Size consistency of a 2-RDM bound: one C–N σ bond and one lone pair of formaldonitrone with its C–N bond stretched to 2.00 Å, far from a copy

A. Formaldonitrone (CH₃NO, SMILES C=[NH+][O-]), with its C–N bond stretched from 1.29 to 2.00 Å. We keep 4 electrons in 3 localized RHF/cc-pVDZ orbitals, and freeze the other 20. Filled in the mean field: 1 = σ(C–N), 2 = p(C). Empty: 3 = σ*(C–N).

B is a copy of A, with orbitals 4, 5 and 6.

H = Σ h_pq E_pq + ½ Σ (pq|rs)(E_pq E_rs − δ_qr E_ps), where E_pq = a_p†a_q + b_p†b_q, and a and b annihilate up and down electrons. Our bounds are for this finite model, defined by these rounded integrals, with h_pq = h_qp, (pq|rs) = (qp|rs) = (rs|pq) and all others zero. All energies are in millihartree.
h11 = −2188, h22 = −1414, h33 = −1517, h44 = −2188, h55 = −1414, h66 = −1517, h13 = 33, h46 = 33
(11|11) = 729, (11|22) = 342, (11|33) = 471, (22|22) = 459, (22|33) = 465, (33|33) = 598, (44|44) = 729, (44|55) = 342, (44|66) = 471, (55|55) = 459, (55|66) = 465, (66|66) = 598
(12|12) = 16, (13|13) = 101, (23|23) = 26, (45|45) = 16, (46|46) = 101, (56|56) = 26
(11|13) = −130, (22|13) = 54, (33|13) = 49, (44|46) = −130, (55|46) = 54, (66|46) = 49
(12|23) = 10, (45|56) = 10

A and B are so far apart that they don't interact, but we treat them as one system, with one electron removed, so N = 7. Does the error of a lower bound add over the two, and how cheaply can we bound the energy E of the lowest doublet to within 1, using no density matrix that covers a whole molecule? The variational 2-RDM (two-electron reduced density matrix) lower bound, or bootstrap, is a semidefinite program. Its unknowns are the one- and two-body moments (expectation values), and it minimizes ⟨H⟩ under conditions that the true state meets. The moments that it finds, the minimizer, need not be those of any state. They can be taken real, and averaged over spin rotations, the changes of orbitals' signs that leave H unchanged and a common phase of A's orbitals. For an open shell, averaging over rotations makes the program smaller but the bound weaker. We start with the sum rules ⟨N⟩ = 7, ⟨E_pq N⟩ = 7⟨E_pq⟩ and ⟨S²⟩ = ¾, and with ⟨O†O⟩ ≥ 0 for every O that removes two electrons (the P condition), adds two (Q) or moves one (G). At each step we try further conditions, going on to larger ones, up to a limit, if none gains much. We shortlist them by their results, and from that list keep the cheapest that meets the target, or else the cheapest that gains at least half as much as the best.

For orbital 1, say, α1 = a1†a1, β1 = b1†b1, α1′ = 1 − α1, n1 = E11, m1 = 2 − n1, q1 = n1 − 1, S1 is its spin, and z1, s1 and d1 project on zero, single and double occupation. A configuration lists the number of electrons in each orbital. The upper bound comes from a trial state, here an equal mixture of the two degenerate lowest doublet eigenvectors, at −9099.20. Its main configurations, with their weights rounded down, are 220210 48.2%, 210220 48.2%, 111220 0.84%, 220111 0.84%, 202210 0.35%, 210202 0.35%. Numbers are computed in floating point unless they are called proved. Proved bounds are rounded outwards. Unproved energies and gains can be off by 1 in their last digit, as we round them so that they add up. Working uses the printed numbers, an expectation value given without working uses the unrounded moments, and a 0 may be a small number rounded.

The best way to share the electrons is A with 3 electrons and spin ½, at −4410.77, and B with 4 electrons and spin 0, at −4688.43, or the reverse. On each alone, P, Q and G leave gaps of 0.12 and 0.00, which add up to 0.12. H has no terms that link A and B, so equally good minimizers can differ in the moments that do, and a difference or violation there may cost no energy.

Step 1. P, Q and G give −9183.82, which leaves a gap of 84.62. We show a few of the moments, rounded, in units of 10⁻³. We mostly pick ones that differ a lot from the trial state's, or that a test below depends on.
moment | meaning | trial state | minimizer
n3 | electrons in σ*(C–N) of A | 27 | 161
n6 | electrons in σ*(C–N) of B | 27 | 161
s2 | p(C) of A singly occupied | 500 | 621
q2n3 | excess electrons in p(C) of A times electrons in σ*(C–N) of A | −3 | −155
S2·S5 | spin correlation of p(C) of A and p(C) of B | 0 | −161
E32² | a pair from p(C) of A to σ*(C–N) of A | −85 | −203
E65² | a pair from p(C) of B to σ*(C–N) of B | −85 | −203
Against the trial state, the minimizer changes the terms of H that move no electrons by −88.6. Among the others, it saves most on moving a pair from p(C) of A to σ*(C–N) of A (−3.1), then a pair from p(C) of B to σ*(C–N) of B (−3.1).

From the trial state to the minimizer, A's mean number of electrons goes 3.5000 → 3.5000, its variance 0.2500 → 0.0113 and its squared spin 0.3750 → 0.5360. A's energy changes by −42.31, and B's by −42.31.

At each step we separately build a bound on each molecule's own energy, and may reserve a numbered test for one of them, even if other kinds of test promise more. To find the other numbered tests, we scan thousands of simple inequalities at the minimizer, and pick a few that it breaks, favouring short ones with a large estimated gain.

(1) X = q2 + n3 − m1, the electrons in molecule A less 3, takes integer values, so X² ≥ X.
⟨X⟩ = ⟨q2 + n3 − m1⟩ = 355 + 161 − 16 = 500
⟨X²⟩ = ⟨1 + m1 + n3 + 2 z1 − s2 + 2 d3 − 2 m1q2 − 2 m1n3 + 2 q2n3⟩ = 1000 + 16 + 161 + 2(6) − 621 + 2(33) − 2(3) − 2(27) + 2(−155) = 264
⟨½X(X − 1)⟩ = ½(264) − ½(500) = −118, which is impossible. The trial state gives 0.

(2) An odd number of electrons in σ(C–N) of A and σ(C–N) of B leaves a net spin. With Y = m1 − 2 q2 − 2 n3 + m4 + 1 and T = S1 + S4, Y + 2Tz is odd, so its square is at least 1, and averaging over rotations gives 3Y² + 4T² ≥ 3.
⟨Y²⟩ = ⟨5 + 3 m1 − 4 q2 + 3 m4 + 2 z1 − 4 s2 + 8 d3 + 2 z4 − 4 m1q2 − 4 m1n3 + 2 m1m4 + 8 q2n3 − 4 q2m4 − 4 n3m4⟩ = 5000 + 3(16) − 4(355) + 3(16) + 2(6) − 4(621) + 8(33) + 2(6) − 4(3) − 4(27) + 2(0) + 8(−155) − 4(12) − 4(0) = 72
⟨T²⟩ = ⟨¾ s1 + ¾ s4 + 2 S1·S4⟩ = ¾(4) + ¾(4) + 2(0) = 6
⟨3Y² + 4T² − 3⟩ = 3(72) + 4(6) − 3000 = −2760, which is impossible. The trial state gives 92.

(3) Let F be the part of H on molecule A.
Diagonalizing it for each number of electrons and spin that can occur there, and rounding down to eighths, shows that F is at least: (0, 0) 0, (1, ½) −2189.625, (2, 0) −3694.375, (2, 1) −3335, (3, ½) −4410.875, (3, 3/2) −3984, (4, 0) −4688.5, (4, 1) −4630.125, (5, ½) −4455.25, (6, 0) −3626.
With X = n1 + n2 + n3 − 4, it follows that F ≥ L = −4688.875 − 278 X. This is a subsystem constraint.
As plain numbers, the minimizer has ⟨F⟩ = −4591.91 and ⟨X⟩ = −0.5, so ⟨F − L⟩ = −4591.91 + 4688.875 + 278(−0.5) = −42.035, which is impossible. The trial state gives 0.27.

Erdahl's T2 condition is ⟨O†O + OO†⟩ ≥ 0 for any sum O of products of a creator followed by two annihilators. The three-body terms cancel. Braces limit O to some orbitals. We can ask that a few orbitals have a positive reduced density matrix, with only the electron numbers and spins that the other orbitals can complete. Its higher moments are new unknowns, shared with any other condition on those orbitals.
A condition's cost is its number of Lagrange multipliers: one for an equation or inequality, and r(r + 1)/2 for each spin block with r rows, which makes 2034 for P, Q and G. Its least eigenvalue is that of its matrix at the current minimizer, in the moments' units, with a row for each distinct product of operators. Its gain is the rise in the bound when we add it and solve again. A density matrix has a row for each allowed state. Higher moments are chosen to make the least eigenvalue as large as possible, even where kept conditions share them.
We usually include T1 or T2 on one whole molecule, drawn at random. To search for good orbitals for another condition, we estimate the gains of many choices, solve with up to three of the most promising, and list the best. Other candidates may just take the orbitals of a numbered test. In all we solve with 11 conditions, and list 7.
condition | cost | least eigenvalue | gain
(1) alone | 1 | – | 78.46
(3) alone | 1 | – | 40.92
(2) alone | 1 | – | 59.80
density matrix of {1,2} | 15 | −0.96 | 0.17
(1) for every choice of orbitals | 20 | – | 79.72
T2 on {1,2} | 39 | 2.0 | 0.00
T2 on {4,5,6} | 423 | −2.7 | 0.39
We keep (1) alone, and the gap falls to 6.16.

Step 2. The unit is now 10⁻⁴.
moment | meaning | trial state | minimizer
m1q2 | holes in σ(C–N) of A times excess electrons in p(C) of A | 39 | −212
n3n6 | electrons in σ*(C–N) of A times electrons in σ*(C–N) of B | 7 | 404
q2n3 | excess electrons in p(C) of A times electrons in σ*(C–N) of A | −35 | −267
E21² | a pair from σ(C–N) of A to p(C) of A | 52 | 81
E31² | a pair from σ(C–N) of A to σ*(C–N) of A | −1443 | −1788

A's mean number of electrons goes 3.5000 → 3.5000, its variance 0.2500 → 0.2500 and its squared spin 0.3750 → 0.3705. A's energy changes by −3.08, and B's by −3.08.

(4) An orbital that is empty or doubly occupied acts as a spin ½ (Anderson's pseudospin), which adding a pair flips. W = ¼[(n1 − 1)(n2 − 1) + (E12² + E21²)] is a product of the pseudospins of σ(C–N) of A and p(C) of A. It is ¼ or −¾ if neither is singly occupied, and otherwise 0. So W ≤ ¼(1 − s2).
⟨¼(1 − s2) − W⟩ = ⟨¼ − ¼ q2 − ¼ s2 + ¼ m1q2 − ½ E21²⟩ = 2500 − ¼(4946) − ¼(4982) + ¼(−212) − ½(81) = −75.5, which is impossible. The trial state gives 1.9.

(5) An odd number of electrons in σ(C–N) of A and σ*(C–N) of B leaves a net spin. With Y = m1 − 2 q2 − 2 n3 + n6 + 1 and T = S1 − S6, Y + 2Tz is odd, so 3Y² + 4T² ≥ 3.
⟨Y²⟩ = ⟨5 + 3 m1 − 4 q2 + 3 n6 + 2 z1 − 4 s2 + 8 d3 + 2 d6 − 4 m1q2 − 4 m1n3 + 2 m1n6 + 8 q2n3 − 4 q2n6 − 4 n3n6⟩ = 50000 + 3(281) − 4(4946) + 3(335) + 2(85) − 4(4982) + 8(131) + 2(131) − 4(−212) − 4(477) + 2(205) + 8(−267) − 4(282) − 4(404) = 8086
⟨T²⟩ = ⟨¾ s1 + ¾ s6 − 2 S1·S6⟩ = ¾(112) + ¾(72) − 2(−2) = 142
⟨3Y² + 4T² − 3⟩ = 3(8086) + 4(142) − 30000 = −5174, which is impossible. The trial state gives 1785. Mixing in 5174/6959 ≈ 74% of the trial state would repair it, so alone it can close at most that much of the gap.

T1 is like T2, but for products of three annihilators. Three sets in braces give the orbitals for each of O's three factors. Doublet or quartet limits O to that spin.
We solve with 14 conditions, and list 8.
condition | cost | least eigenvalue | gain
(5) alone | 1 | – | 1.41
density matrix of {1,2} | 15 | −38 | 0.61
(1) for every choice of orbitals | 20 | – | 1.26
(4) for every choice of orbitals | 30 | – | 1.08
T1 on {4,5,6} | 37 | −113 | 1.98
T2 on {1,2} | 39 | −78 | 0.30
T2 on {3,4,6}†{5}{4,5,6} | 141 | −98 | 1.63
quartet T2 on {3,4,5}†{2,5,6}{4,5,6} | 171 | −83 | 0.70
The last addition has raised the gain of the density matrix of {1,2} from 0.17 to 0.61. We keep (5) alone, and the gap falls to 4.75.

Step 3.
moment | meaning | trial state | minimizer
n6 | electrons in σ*(C–N) of B | 269 | 499
m4q5 | holes in σ(C–N) of B times excess electrons in p(C) of B | 39 | −165
q5n6 | excess electrons in p(C) of B times electrons in σ*(C–N) of B | −35 | −292
S2·S5 | spin correlation of p(C) of A and p(C) of B | 0 | −122
E31 | an electron from σ(C–N) of A to σ*(C–N) of A | 928 | 1015

A's mean number of electrons goes 3.5000 → 3.4634, its variance 0.2500 → 0.2487 and its squared spin 0.3750 → 0.3962. A's energy changes by +7.366, and B's by −12.113.

(6) This tests a diagonal element of T1 on p(C) of B and σ*(C–N) of B, with u = a5b5a6, writing (u,v) for ⟨u†v + vu†⟩.
(u,u) = ⟨α5β5α6 + α5′β5′α6′⟩ = ⟨½ − ½ q5 − ½ s5 + ½ q5n6⟩ = 5000 − ½(5105) − ½(4782) + ½(−292) = −89.5, which is impossible. The trial state gives 19.4.

(7) Let F be the part of H on molecule B.
Diagonalizing it for each number of electrons and spin that can occur there shows that F is at least: (0, 0) 0, (1, ½) −2189.625, (2, 0) −3694.375, (2, 1) −3335, (3, ½) −4410.875, (3, 3/2) −3984, (4, 0) −4688.5, (4, 1) −4630.125, (5, ½) −4455.25, (6, 0) −3626.
With X = n4 + n5 + n6 − 4 and T = S4 + S5 + S6, it follows that F ≥ L = −4689 − 22 X + 234 X² + 29 T².
As plain numbers, the minimizer has ⟨F⟩ = −4561.71, ⟨X⟩ = −0.4634, ⟨X²⟩ = 0.4634 and ⟨T²⟩ = 0.3708, so ⟨F − L⟩ = −4561.71 + 4689 + 22(−0.4634) − 234(0.4634) − 29(0.3708) ≈ −2.09, which is impossible. The trial state gives 0.52. So alone it can close at most 2.09/2.61 ≈ 80% of the gap.

We solve with 14 conditions, and list 8.
condition | cost | least eigenvalue | gain
(7) alone | 1 | – | 0.85
T1 on {5}{5}{6} | 1 | −90 | 0.69
density matrix of {4,5} | 15 | −37 | 0.71
T1 on {4,5,6} | 37 | −113 | 1.32
T2 on {4,5} | 39 | −44 | 0.12
quartet T2 on {1,2,3,6}†{1,3}{2,3} | 78 | −42 | 0.38
T2 on {1,3}†{2,3}{1,2,3} | 157 | −91 | 0.69
T2 on {1,2,3} | 423 | −95 | 0.86
We keep (7) alone, and the gap falls to 3.90.

Step 4.
moment | meaning | trial state | minimizer
q2 | excess electrons in p(C) of A | 4927 | 4237
s2 | p(C) of A singly occupied | 5000 | 5672
q2n3 | excess electrons in p(C) of A times electrons in σ*(C–N) of A | −35 | −228
E31 | an electron from σ(C–N) of A to σ*(C–N) of A | 928 | 1069
E65² | a pair from p(C) of B to σ*(C–N) of B | −852 | −1870
Against the trial state, the minimizer changes the terms of H that move no electrons by +5.3. Among the others, it saves most on moving an electron from σ(C–N) of A to σ*(C–N) of A (−3.3), then a pair from p(C) of B to σ*(C–N) of B (−2.6), then a pair from σ(C–N) of A to σ*(C–N) of A (−2.5).

A's mean number of electrons goes 3.5000 → 3.4274, its variance 0.2500 → 0.2447 and its squared spin 0.3750 → 0.4204. A's energy changes by +17.215, and B's by −21.119.

(8) X = q2 + n3, the electrons in p(C) of A and σ*(C–N) of A less 1, takes integer values, so X² ≥ X.
⟨X⟩ = ⟨q2 + n3⟩ = 4237 + 310 = 4547
⟨X²⟩ = ⟨1 + n3 − s2 + 2 d3 + 2 q2n3⟩ = 10000 + 310 − 5672 + 2(117) + 2(−228) = 4416
⟨½X(X − 1)⟩ = ½(4416) − ½(4547) = −65.5, which is impossible. The trial state gives 93. So alone it can close at most 65.5/158.5 ≈ 41% of the gap.

(9) This tests the amplitude for moving a pair from σ(C–N) of A to p(C) of A with the T1 operators u = a2b2a3 and v = a1b1a3.
(u,u) = ⟨α2β2α3 + α2′β2′α3′⟩ = ⟨½ − ½ q2 − ½ s2 + ½ q2n3⟩ = 5000 − ½(4237) − ½(5672) + ½(−228) = −68.5, which is already impossible
(v,v) = ⟨α1β1α3 + α1′β1′α3′⟩ = ⟨½ n3 + z1 − ½ m1n3⟩ = ½(310) + 74 − ½(463) = −2.5, which is already impossible
(u,v) = ⟨a2†b2†b1a1⟩ = ⟨½ E21²⟩ = ½(64) = 32
For O = 2u − v, (O,O) = 4(−68.5) + (−2.5) − 4(32) = −404.5, which is impossible. The trial state gives 9.6.

T2′ extends T2 by letting each of its two squares add its own single annihilators, on any of the same orbitals, to O.
We solve with 16 conditions, and list 9.
condition | cost | least eigenvalue | gain
(8) alone | 1 | – | 0.21
T1 on {3}{1,2}{1,2} | 11 | −81 | 0.95
density matrix of {1,2} | 15 | −27 | 0.24
(8) for every choice of orbitals | 15 | – | 0.22
T1 on {1,2,3} | 37 | −83 | 1.68
T1 on {4,5,6} | 37 | −97 | 0.48
T2 on {1,2} | 39 | −50 | 0.08
quartet T2 on {1,2,3} | 45 | −42 | 0.42
T2′ on {1,2} | 81 | −56 | 0.10
We keep T1 on {3}{1,2}{1,2}, and the gap falls to 2.95.

Step 5.
moment | meaning | trial state | minimizer
d6 | σ*(C–N) of B doubly occupied | 91 | 191
q2 | excess electrons in p(C) of A | 4927 | 3723
s5 | p(C) of B singly occupied | 5000 | 3841
S2·S5 | spin correlation of p(C) of A and p(C) of B | 0 | 77
E31 | an electron from σ(C–N) of A to σ*(C–N) of A | 928 | 1106

A's mean number of electrons goes 3.5000 → 3.3845, its variance 0.2500 → 0.2367 and its squared spin 0.3750 → 0.4616. A's energy changes by +30.336, and B's by −33.284.

(10) This tests the spins and occupations of molecule B with the T2 operators u = b4†a4a5 and v = b6†a5a6.
(u,u) = ⟨α4β4′α5 + α4′β4α5′⟩ = ⟨½ m4 − z4 + ⅔ S4·S5⟩ = ½(221) − 69 + ⅔(−73) ≈ −7.2, which is already impossible
(v,v) = ⟨α5α6β6′ + α5′α6′β6⟩ = ⟨½ n6 − d6 + ⅔ S5·S6⟩ = ½(439) − 191 + ⅔(−51) = −5.5, which is already impossible
(u,v) = ⟨a4†b6†b4a6⟩ = ⟨−⅔ S4·S6⟩ = −⅔(−45) = 30
For O = u − v, (O,O) = −7.2 + (−5.5) − 2(30) ≈ −73, which is impossible. The trial state gives 2.8.

(11) Let T = S1 + S2 + S3, the spin of molecule A, and R = S − T. They must couple to spin ½, so T·S = ½(S² + T² − R²) is 0 if T² = 0, and otherwise has these ranges: T² = ¾, −¼ to ¾; T² = 2, −½ to 1; T² = 15/4, −¾ to 5/4. So T² − T·S ≥ 0.
⟨T·R⟩ = ⟨S1·S4 + S1·S5 + S1·S6 + S2·S4 + S2·S5 + S2·S6 + S3·S4 + S3·S5 + S3·S6⟩ = 0 + 0 + (−10) + 0 + 77 + 12 + (−14) + 45 + 9 = 119
With T·S = T² + T·R, ⟨T² − T·S⟩ = ⟨−T·R⟩ = −119, which is impossible. The trial state gives 0.

We solve with 27 conditions, and list 12. From a long list like this one we also drop some at random, but never the best of all.
condition | cost | least eigenvalue | gain
(11) alone | 1 | – | 0.57
(11) for every choice of orbitals | 10 | – | 0.57
density matrix of {4,5} | 15 | −17 | 0.11
T1 on {1,2,3} | 37 | −29 | 0.73
(10) for every choice of orbitals | 60 | – | 0.15
T2′ on {4,6} | 81 | −6.4 | 0.02
quartet T2 on {4,5,6}†{1,5,6}{4,5,6} | 171 | −67 | 0.28
T1 on {1,4,5,6} | 220 | −70 | 0.60
T2 on {3,4,5,6}†{4,5}{5,6} | 484 | −82 | 0.43
T2′ on {1,2,3} | 606 | −54 | 1.22
density matrix of {2,3,5,6} | 846 | −2.0 | 0.48
T1 on {1,3,4,5,6} | 875 | −70 | 0.60
We keep T1 on {1,2,3}, and the gap falls to 2.22.

Step 6.
moment | meaning | trial state | minimizer
d6 | σ*(C–N) of B doubly occupied | 91 | 170
q2 | excess electrons in p(C) of A | 4927 | 4342
s5 | p(C) of B singly occupied | 5000 | 4387
S4·S5 | spin correlation of σ(C–N) of B and p(C) of B | −18 | −96
E31 | an electron from σ(C–N) of A to σ*(C–N) of A | 928 | 1020

A's mean number of electrons goes 3.5000 → 3.4466, its variance 0.2500 → 0.2471 and its squared spin 0.3750 → 0.4151. A's energy changes by +14.03, and B's by −16.25.

(12) This tests the spins and occupations of molecule B with the T2 operators u = b4†a4a5 and v = b6†a5a6.
(u,u) = ⟨α4β4′α5 + α4′β4α5′⟩ = ⟨½ m4 − z4 + ⅔ S4·S5⟩ = ½(245) − 74 + ⅔(−96) = −15.5, which is already impossible
(v,v) = ⟨α5α6β6′ + α5′α6′β6⟩ = ⟨½ n6 − d6 + ⅔ S5·S6⟩ = ½(403) − 170 + ⅔(−36) = 7.5
(u,v) = ⟨a4†b6†b4a6⟩ = ⟨−⅔ S4·S6⟩ = −⅔(−53) ≈ 35
For O = 3u − 2v, (O,O) = 9(−15.5) + 4(7.5) − 12(35) = −529.5, which is impossible. The trial state gives 5.5.

Three-positivity is ⟨O†O⟩ ≥ 0 for every O with terms of degree one and three, with the three-body moments as new unknowns.
We solve with 14 conditions, and list 8.
condition | cost | least eigenvalue | gain
(12) alone | 1 | – | 0.22
(12) for every choice of orbitals | 120 | – | 0.22
T2 on {4,5,6}†{4,5}{5,6} | 276 | −71 | 0.34
T2 on {4,5,6} | 423 | −71 | 0.34
quartet T2 on {4,5,6}†{1,4,5,6}{3,4,5,6} | 465 | −71 | 0.33
T2′ on {1,2,3} | 606 | −22 | 0.59
density matrix of {2,3,4,6} | 846 | −0.90 | 0.44
three-positivity on {4,5,6} | 1094 | −106 | 1.23
We keep three-positivity on {4,5,6}, and the gap falls to 0.99.

In place of our additions, the density matrices of {1,2,3} and {4,5,6} would treat each molecule exactly, cost 208 and leave 0.00. Since H conserves A's number of electrons, we could also fix it with further sum rules, and take the least of the bounds for all possible numbers. For those nearest the trial state's, P, Q and G alone then give −8149.51 for 2, −9099.58 for 3, −9099.58 for 4 and −8149.51 for 5.

Our six additions cost 1145, and meet the target. Leaving out each addition in turn would lose 23.15, 0.11, 0.00, 0.00, 0.79 and 1.23. So T1 on {3}{1,2}{1,2}, the costliest that the target can spare, could now be dropped, which would save 11 and leave a gap of 0.99. For comparison, P, Q and G would leave 55.32 with all of T1 at a cost of 2695, or 82.27 with all of T2′ at a cost of 30201.

For the member of the multiplet with Sz = S, which S₊ annihilates, instead of the average over rotations, P, Q and G alone would cost 5772 and leave an energy gap of 80.79.

For the conditions that we kept, the Lagrange multipliers write H as a constant plus terms with nonnegative expectation values (a sum-of-squares certificate, too long to print). Rounding them and the trial state, checking in exact arithmetic and rounding the result outwards proves −9100.19 ≤ E ≤ −9099.20.
Evaluating the certificate in the trial state shows where the remaining gap is, rounded so as to add up: 0.15 in Q, 0.35 in G, 0.22 in (5), 0.26 in T1 on {1,2,3} and 0.01 in three-positivity on {4,5,6}. The other conditions have under 0.01 each.